Two electrons and a fixed charge of −2 in a trap, lowest ³Pᵉ state: a lower bound from the local energy, built term by term

Electrons 1 and 2 move around a fixed centre of charge −2. Their distances from it are a and b, and from each other u, and ∇ acts on the coordinates of both. A harmonic trap of frequency 0.5 pulls both towards the centre. E is the lowest level with orbital angular momentum 1 and even parity. In atomic units
  H = −∇²/2 + V, with V = 2/a + 2/b + 1/u + a²/8 + b²/8.
A large variational calculation gives E ≈ 4.69413 (computed). The task is to prove a lower bound without a basis set.

Use Hylleraas's coordinates s = a + b, t = a − b and u. Let p = ab, and let c = (a² + b² − u²)/(2ab) be the cosine of the angle at the centre. So V = 1/u + 2s/p + s²/16 + t²/16, and the configurations are |t| ≤ u ≤ s. The Cartesian coordinates x₁, y₁, x₂, y₂ are measured from the centre. The lowest state with angular momentum 0 about the z axis is unique and has no nodes beyond those that its symmetry forces, so it is χ times a function of s, t and u that is even in t, where χ = x₁y₂ − y₁x₂. As ∇²χ = 0, ∇²(χf) = χΔf, where Δf = ∇²f + 2∇χ·∇f/χ. Then
  |∇s|² = 2, |∇t|² = 2, |∇u|² = 2, ∇s·∇t = 0, ∇s·∇u = s(1 − c)/u, ∇t·∇u = t(1 + c)/u, Δs = 4s/p, Δt = −4t/p, Δu = 8/u.

The local energy of φ = χ exp(−S) is
  W = Hφ/φ = V + ΔS/2 − |∇S|²/2.
For any state ψ of this form, integration by parts gives ⟨ψ|H − W|ψ⟩ = ∫|∇ψ − ψ∇φ/φ|²/2 ≥ 0, so E ≥ inf W (Barta's inequality). Here S must be finite inside the region. It may have cusps, but no kink across a surface, which would add a delta function to W. W is concave in the coefficients of S, so optimizing them is a convex problem with one constraint for each configuration, and only a few constraints are active. Adding a multiple of f to S changes W at the rate Δf/2 − ∇S·∇f. It can raise the best bound by at most its coefficient times the sum of these rates, weighted by the active constraints' Lagrange multipliers. Limits are for ε → 0⁺. Where W diverges, the constraint is that its leading coefficient is not negative, and the rates are those of that coefficient. The rates use the printed coefficients. Multipliers and optimized values are only computed. The multipliers add up to 1, apart from those where W diverges, and negligible ones are left out. “Proved” means that W ≥ the bound, with its denominators cleared, was verified rigorously for all configurations by Bernstein subdivision. Proved bounds are rounded down, and the gaps and their percentages come from the bounds and E as printed.

Start with S = αs + βu + γ(a² + b²), for which
  W = (4β + 1)/u + 10γ − β² + 2(α + 1)s/p + s²/16 + t²/16 − (α + γa + γb)² − (γa − γb)² − βs(1 − c)(α + γa + γb)/u − βt(1 + c)(γa − γb)/u.
With γ = 0.25, β = −0.1 and α = −0.4, E ≥ 4.572 is proved, which leaves a gap of 0.12 to the computed E.
At the optimum, the active constraints are:
  (1) s = 5.01, t = 0, u = 3.71 (96° apart as seen from the centre): multiplier 1
  (2) s = 1/ε, t = 0, u = 1/ε (both far away, in line on opposite sides of the centre): ε²W → 1/16 − γ², multiplier 4
Constraint (1) lies on t = 0, where
  W = −β²(s² − u²)/s² + 8(α + 1)/s + (4β + 1)/u + 10γ + s²/16 − (α + βu/s + γs)².

Each new term comes from a scan of simple ones, with constants sized from the variational wave function. Every candidate in turn is added, with all the coefficients roughly optimized, and one is picked by how much of the gap it closes, with a penalty for a long Δf. The other candidates shown are sampled afterwards, favouring those that gain, but leaving out any that beat it or nearly tie. Pairs of the candidates shown are tried too, though some may be skipped. A pair is kept only if it looks clearly better than those tried that include the term picked and have no tiny coefficient. The search also tries dropping a term that it added earlier, or changing any constant in it. These tries are reported only when they are adopted.

Round 1. About 80 candidates are tried for a term δf, including these:
  f = ln(100 + s² + t²), Δf = 32(125 + s² + t²)/(100 + s² + t²)².
  f = u², Δf = 20.
  f = t², Δf = 4 − 8t²/p.
  f = t²u/(2 + s)³, Δf = 4t²(3 + c)/(u(2 + s)³) + 4u/(2 + s)³ − 8t²u/(p(2 + s)³) + 6st²(c − 1)/(u(2 + s)⁴) − 12st²u/(p(2 + s)⁴) + 24t²u/(2 + s)⁵.
  f = ln(100 + s²), Δf = 4/(100 + s²) + 8s²/(p(100 + s²)) − 8s²/(100 + s²)².
  f = u²/(20 + s)³, Δf = 20/(20 + s)³ − 12s(1 − c)/(20 + s)⁴ − 12su²/(p(20 + s)⁴) + 24u²/(20 + s)⁵.
With all the coefficients optimized again:
  f | rates at (1), (2) | weighted sum | best δ | bound
  ln(100 + s² + t²) | 0.029, 0 | 0.029 | 3.2 | 4.656
  u² | 2.1, −1 | −1.9 | no gain (meaning under about 1% of what is left to gain)
  t² | 2, 0 | 2 | no gain
  t²u/(2 + s)³ | 0.022, 0 | 0.022 | 1.7 | 4.614
  ln(100 + s²) | 0.013, 0 | 0.013 | 4.4 | 4.619
  u²/(20 + s)³ | 0.000064, 0 | 0.000064 | 99 | 4.584
Keep ln(100 + s² + t²), so that S = αs + βu + γ(a² + b²) + δ ln(100 + s² + t²).
With δ = 3.2, γ = 0.25, β = −0.13 and α = −0.65, E ≥ 4.655 is proved, which leaves a gap of 0.039.
At the optimum, the active constraints are:
  (1) s = 5.62, t = 1.83, u = 3.8 (78° apart as seen from the centre): multiplier 0.55
  (2) s = 4.67, t = 0.14, u = 3.5 (97° apart as seen from the centre): multiplier 0.45
  (3) s = 1/ε, t = 0, u = 1/ε (both far away, in line on opposite sides of the centre): ε²W → 1/16 − γ², multiplier 0.57

Round 2. About 80 candidates are tried for a term ηf, including these:
  f = ln(1 + a) + ln(1 + b), Δf = 4/(a(1 + a)) − 1/(1 + a)² + 4/(b(1 + b)) − 1/(1 + b)².
  f = u²/(100 + s²), Δf = 20/(100 + s²) − 8s²(1 − c)/(100 + s²)² − 4u²/(100 + s²)² − 8s²u²/(p(100 + s²)²) + 16s²u²/(100 + s²)³.
  f = u³/s, Δf = 6u(5 + c)/s + 4u³/s³ − 4u³/(sp).
  f = t²u/s, Δf = 2t²(5 + 3c)/(su) + 4u/s + 4t²u/s³ − 12t²u/(sp).
  f = t²/(20 + s)³, Δf = 4/(20 + s)³ − 8t²/(p(20 + s)³) − 12st²/(p(20 + s)⁴) + 24t²/(20 + s)⁵.
  f = ln(10 + s + u), Δf = 8/(u(10 + s + u)) + 4s/(p(10 + s + u)) − 4/(10 + s + u)² − 2s(1 − c)/(u(10 + s + u)²).
With all the coefficients optimized again:
  f | rates at (1), (2), (3) | weighted sum | best η | bound
  ln(1 + a) + ln(1 + b) | −0.063, 0.026, 0 | −0.023 | −0.67 | 4.671
  u²/(100 + s²) | 0.0011, 0.021, 0 | 0.010 | 0.55 | 4.661
  u³/s | 2.1, 4.1, −1 | 2.4 | no gain
  t²u/s | −2.0, 1.5, 0 | −0.43 | −0.0042 | 4.657
  t²/(20 + s)³ | −0.00020, 0.00013, 0 | −0.000052 | −140 | 4.660
  ln(10 + s + u) | −0.034, 0.025, 0 | −0.0075 | −2.8 | 4.672
Keep ln(10 + s + u), so that S = αs + βu + γ(a² + b²) + δ ln(100 + s² + t²) + η ln(10 + s + u).
With η = −2.8, δ = 3.6, γ = 0.238, β = 0.03 and α = −0.473, E ≥ 4.672 is proved, which leaves a gap of 0.022.
At the optimum, the active constraints are:
  (1) s = 4.59, t = 0, u = 3.06 (84° apart as seen from the centre): multiplier 0.63
  (2) s = 6.25, t = 2.27, u = 5.31 (111° apart as seen from the centre): multiplier 0.37
  (3) s = ε + ε², t = 0, u = ε² (both at the centre, in the same direction from the centre): ε²W → 4β + 2η/5 + 1, multiplier 0.014

Round 3. About 70 candidates are tried for a term ζf, including these:
  f = ln(1 + a) + ln(1 + b).
  f = t²/(5 + u²), Δf = 4/(5 + u²) − 8t²/(p(5 + u²)) − 4t²(7 + 2c)/(5 + u²)² + 16t²u²/(5 + u²)³.
  f = t²u/s², Δf = 8t²(1 + c)/(s²u) + 4u/s² + 12t²u/s⁴ − 16t²u/(s²p).
  f = s², Δf = 4 + 8s²/p.
With all the coefficients optimized again:
  f | rates at (1), (2), (3) | weighted sum | best ζ | bound
  ln(1 + a) + ln(1 + b) | 0.044, −0.14, 0 | −0.024 | −0.39 | 4.6793
  t²/(5 + u²) | 0.14, −0.12, 0 | 0.044 | 0.083 | 4.6743
  t²u/s² | 0.29, −0.76, 0 | −0.099 | −0.018 | 4.6731
  s² | 6.1, −7.5, 0 | 1.1 | 0.0043 | 4.6754
Keep ln(1 + a) + ln(1 + b), so that S = αs + βu + γ(a² + b²) + δ ln(100 + s² + t²) + η ln(10 + s + u) + ζ(ln(1 + a) + ln(1 + b)).
With ζ = −0.4, η = −2.3, δ = 2, γ = 0.2475, β = 0.006 and α = −0.305, E ≥ 4.6788 is proved, which leaves a gap of 0.015.
At the optimum, the active constraints are:
  (1) s = 5.35, t = 0, u = 3.66 (86° apart as seen from the centre): multiplier 0.51
  (2) s = 6.17, t = 1.64, u = 4.48 (89° apart as seen from the centre): multiplier 0.34
  (3) s = 2.8, t = 0, u = 2.6 (136° apart as seen from the centre): multiplier 0.15

Round 4. About 70 candidates are tried for a term κf, including these:
  f = t²/(20 + u²), Δf = 4/(20 + u²) − 8t²/(p(20 + u²)) − 4t²(7 + 2c)/(20 + u²)² + 16t²u²/(20 + u²)³.
  f = ln(2 + s), Δf = 4s/(p(2 + s)) − 2/(2 + s)².
  f = u²/(30 + s²), Δf = 20/(30 + s²) − 8s²(1 − c)/(30 + s²)² − 4u²/(30 + s²)² − 8s²u²/(p(30 + s²)²) + 16s²u²/(30 + s²)³.
  f = t⁴/s³, Δf = 24t²/s³ + 24t⁴/s⁵ − 28t⁴/(s³p).
  f = t²/(1 + u), Δf = 4/(1 + u) − 8t²/(p(1 + u)) − 4t²(3 + c)/(u(1 + u)²) + 4t²/(1 + u)³.
  f = t²/(5 + s)³, Δf = 4/(5 + s)³ − 8t²/(p(5 + s)³) − 12st²/(p(5 + s)⁴) + 24t²/(5 + s)⁵.
  f = ln(5 + s − u), Δf = −8/(u(5 + s − u)) + 4s/(p(5 + s − u)) − 4/(5 + s − u)² + 2s(1 − c)/(u(5 + s − u)²).
With all the coefficients optimized again:
  f | rates at (1), (2), (3) | weighted sum | best κ | bound
  t²/(20 + u²) | 0.060, −0.048, 0.075 | 0.026 | 0.24 | 4.6843
  ln(2 + s) | −0.0537, −0.117, 0.534 | 0.013 | 0.46 | 4.6842
  u²/(30 + s²) | 0.023, −0.037, 0.15 | 0.022 | 0.19 | 4.6819
  t⁴/s³ | 0, 0.064, 0 | 0.022 | no gain
  t²/(1 + u) | 0.43, −0.35, 0.56 | 0.18 | 0.035 | 4.6846
  t²/(5 + s)³ | 0.0018, −0.00096, 0.0042 | 0.0012 | 6.3 | 4.6859
  ln(5 + s − u) | −0.055, −0.038, 0.24 | −0.0050 | −0.078 | 4.6796
Keep t²/(5 + s)³, so that S = αs + βu + γ(a² + b²) + δ ln(100 + s² + t²) + η ln(10 + s + u) + ζ(ln(1 + a) + ln(1 + b)) + κt²/(5 + s)³.
With κ = 6.3, ζ = −0.49, η = −2.8, δ = 1.3, γ = 0.2477, β = 0.03 and α = −0.2, E ≥ 4.6856 is proved, which leaves a gap of 0.0085.
At the optimum, the active constraints are:
  (1) s = 4.74, t = 0, u = 3.16 (84° apart as seen from the centre): multiplier 0.61
  (2) s = 6.36, t = 2.14, u = 5.25 (106° apart as seen from the centre): multiplier 0.34
  (3) s = 3.7, t = 0, u = 2.6 (89° apart as seen from the centre): multiplier 0.05
  (4) s = 1.4 + ε, t = 1.4, u = 1.4 (electron 2 at the centre, in line on the same side of the centre): the coefficient of 1/ε in W, multiplier 0.011
  (5) s = ε + ε², t = 0, u = ε² (both at the centre, in the same direction from the centre): ε²W → 4β + 2η/5 + 1, multiplier 0.0074

Round 5. About 70 candidates are tried for a term νf, including these:
  f = t²u/s.
  f = u³/(2 + s)², Δf = 36u/(2 + s)² − 12su(1 − c)/(2 + s)³ − 8su³/(p(2 + s)³) + 12u³/(2 + s)⁴.
  f = su²/(10 + s² + t²).
  f = u/(20 + s)², Δf = 8/(u(20 + s)²) − 4s(1 − c)/(u(20 + s)³) − 8su/(p(20 + s)³) + 12u/(20 + s)⁴.
With all the coefficients optimized again:
  f | rates at (1), (2), (3), (4), (5) | weighted sum | best ν | bound
  t²u/s | 1.3, −4.4, 1.4, −17, 0 | −0.82 | −0.0041 | 4.6870
  u³/(2 + s)² | 0.51, −0.71, 0.73, −0.56, 0 | 0.10 | no gain
  su²/(10 + s² + t²) | 0.50, −0.76, 1.0, 0.56, 0 | 0.10 | 0.032 | 4.6886
  u/(20 + s)² | 0.000542, −0.00122, 0.00137, −0.00114, 0.01 | 0.000046 | 44 | 4.6873
Keep su²/(10 + s² + t²), so that S = αs + βu + γ(a² + b²) + δ ln(100 + s² + t²) + η ln(10 + s + u) + ζ(ln(1 + a) + ln(1 + b)) + κt²/(5 + s)³ + νsu²/(10 + s² + t²).
With ν = 0.03, κ = 4.8, ζ = −0.52, η = −2.06, δ = 1.51, γ = 0.25, β = −0.044 and α = −0.2534, E ≥ 4.6884 is proved, which leaves a gap of 0.0057.

In all, S = −0.2534s − 0.044u + 0.25(a² + b²) + 1.51 ln(100 + s² + t²) − 2.06 ln(10 + s + u) − 0.52(ln(1 + a) + ln(1 + b)) + 4.8t²/(5 + s)³ + 0.03su²/(10 + s² + t²)
gives E ≥ 4.6884. The gap is 4.7% of the first one. Optimized, all the terms give 4.6886, and leaving out one that was added earlier would give:
  without ln(100 + s² + t²): 4.6754
  without ln(10 + s + u): 4.6746
  without ln(1 + a) + ln(1 + b): 4.6754
  without t²/(5 + s)³: 4.6836